The fourth gap of the optical superlattice −5 cos 8x − 10 cos 10x

An atom on the infinite line has H = −d²/dx² + V with V = −5 cos 8x − 10 cos 10x, of period π, in recoil units. Bound the gap between bands 4 and 5.

Bounds are rounded outwards (lower ones down, upper ones up). Percentages, and bounds on the gap for this V, come from the printed numbers.

V is even, so by Floquet theory gap n lies between the levels aₙ and bₙ that grow out of cos nx and sin nx. Here they are a₄ and b₄, of period π. Adding the amplitudes gives V ≥ v = −15.

a₄ is the third level among 1, cos 2x, cos 4x, …, where
V × 1 = −5 cos 8x − 10 cos 10x
V cos 2x = −2.5 cos 6x − 5 cos 8x − 2.5 cos 10x − 5 cos 12x
V cos 4x = −2.5 cos 4x − 5 cos 6x − 2.5 cos 12x − 5 cos 14x
V cos 6x = −2.5 cos 2x − 5 cos 4x − 2.5 cos 14x − 5 cos 16x
Twice the mean of f(H − E)g, for f and g up to cos 6x, is the matrix

  [−2E, 0, 0, 0]
  [0, 4 − E, 0, −2.5]
  [0, 0, 13.5 − E, −5]
  [0, −2.5, −5, 36 − E]

At E = 12.47 its pivots in Gaussian elimination (exact in sign) are −24.9, −8.47, 1.03 and −0.00395. As three are negative, min–max gives a₄ < 12.47. On the omitted waves H − E ≥ q² + v − E, where q ≥ 8 is the wave number. So the Schur complement is at least the matrix minus Σ uuᵀ/(q² + v − E), with u each wave's column of couplings. For the lower bound take E = 12.25:

omitted | u | denominator
cos 8x | (−5, −5, 0, 0) | 64 − 15 − 12.25 = 36.75
cos 10x | (−10, −2.5, 0, 0) | 100 − 15 − 12.25 = 72.75
cos 12x | (0, −5, −2.5, 0) | 144 − 15 − 12.25 = 116.75
cos 14x | (0, 0, −5, −2.5) | 196 − 15 − 12.25 = 168.75
cos 16x | (0, 0, 0, −5) | 256 − 15 − 12.25 = 228.75

The entries that change are
(1, 1): −24.5 − 25/36.75 − 100/72.75 ≈ −26.554843
(1, 2): 0 − 25/36.75 − 25/72.75 ≈ −1.023915
(2, 2): −8.25 − 25/36.75 − 6.25/72.75 − 25/116.75 ≈ −9.230316
(2, 3): 0 − 12.5/116.75 ≈ −0.107066
(3, 3): 1.25 − 6.25/116.75 − 25/168.75 ≈ 1.048319
(3, 4): −5 − 12.5/168.75 ≈ −5.074074
(4, 4): 23.75 − 6.25/168.75 − 25/228.75 ≈ 23.603673

The pivots become −26.6, −9.19, 1.05 and 0.0341. As only two are negative, a₄ ≥ 12.25.

b₄ is the second level among sin 2x, sin 4x, sin 6x, …, where
V sin 2x = 2.5 sin 6x + 5 sin 8x − 2.5 sin 10x − 5 sin 12x
V sin 4x = 2.5 sin 4x + 5 sin 6x − 2.5 sin 12x − 5 sin 14x
V sin 6x = 2.5 sin 2x + 5 sin 4x − 2.5 sin 14x − 5 sin 16x
V sin 8x = 5 sin 2x − 2.5 sin 16x − 5 sin 18x
Up to sin 8x the matrix is

  [4 − E, 0, 2.5, 5]
  [0, 18.5 − E, 5, 0]
  [2.5, 5, 36 − E, 0]
  [5, 0, 0, 64 − E]

At E = 17.21 its pivots are −13.2, 1.29, −0.117 and 56.4. As two are negative, b₄ < 17.21. For the lower bound take E = 17.04:

omitted | u | denominator
sin 10x | (−2.5, 0, 0, 0) | 100 − 15 − 17.04 = 67.96
sin 12x | (−5, −2.5, 0, 0) | 144 − 15 − 17.04 = 111.96
sin 14x | (0, −5, −2.5, 0) | 196 − 15 − 17.04 = 163.96
sin 16x | (0, 0, −5, −2.5) | 256 − 15 − 17.04 = 223.96
sin 18x | (0, 0, 0, −5) | 324 − 15 − 17.04 = 291.96

The entries that change are
(1, 1): −13.04 − 6.25/67.96 − 25/111.96 ≈ −13.35526
(1, 2): 0 − 12.5/111.96 ≈ −0.11165
(2, 2): 1.46 − 6.25/111.96 − 25/163.96 ≈ 1.25170
(2, 3): 5 − 12.5/163.96 ≈ 4.92376
(3, 3): 18.96 − 6.25/163.96 − 25/223.96 ≈ 18.81025
(3, 4): 0 − 12.5/223.96 ≈ −0.05581
(4, 4): 46.96 − 6.25/223.96 − 25/291.96 ≈ 46.84647

The pivots become −13.4, 1.25, 0.0882 and 36.4. As only one is negative, b₄ ≥ 17.04.

So 4.57 ≤ b₄ − a₄ ≤ 4.96. With other numbers of waves in each sector:

waves | a₄ | b₄ | uncertainty/gap | time
3 | [11.0, 13.6] | [17.04, 17.21] | 58% | 3 ms
4 | [12.25, 12.47] | [17.04, 17.21] | 8.1% | 3 ms
5 | [12.25, 12.47] | [17.04, 17.21] | 8.1% | 2 ms
6 | [12.25, 12.47] | [17.04, 17.17] | 7.3% | 3 ms
7 | [12.25, 12.44] | [17.0579, 17.0647] | 4.1% | 5 ms
8 | [12.2706, 12.2752] | [17.058421, 17.058495] | 0.098% | 3 ms
9 | [12.27095, 12.27106] | [17.058422, 17.058493] | 0.0038% | 4 ms
10 | [12.270950, 12.271051] | [17.058422, 17.058490] | 0.0035% | 3 ms
11 | [12.270950, 12.271048] | [17.058423, 17.058445] | 0.0025% | 3 ms
12 | [12.270952, 12.270998] | [17.0584241, 17.0584252] | 0.00098% | 3 ms

The gap therefore lies in [4.7874261, 4.7874732]. Against b₄ ≈ 17.0584, the upper bound from four waves, 17.2016, is 0.1432 too high and the lower one, 17.0440, is 0.0144 too low. Using the smallest denominator throughout would leave it 0.2093 too low. Aronszajn's projection of V − v on the same waves leaves it 0.0119 too low.

Perturbatively, a₄ − b₄ is about twice the amplitude for scattering from wave number −4 to 4. Keeping only forward steps:
−4 → 4: −2.5
Twice that is about −5.00, which is 1.04 times the true value.

Changing one amplitude:

amplitude of cos 10x | a₄ − b₄
10 | [−4.79, −4.78]
0 | [−5.00, −4.99]
−5 | [−4.94, −4.93]
−10 | [−4.79, −4.78]
−20 | [−4.42, −4.41]
−30 | [−4.12, −4.11]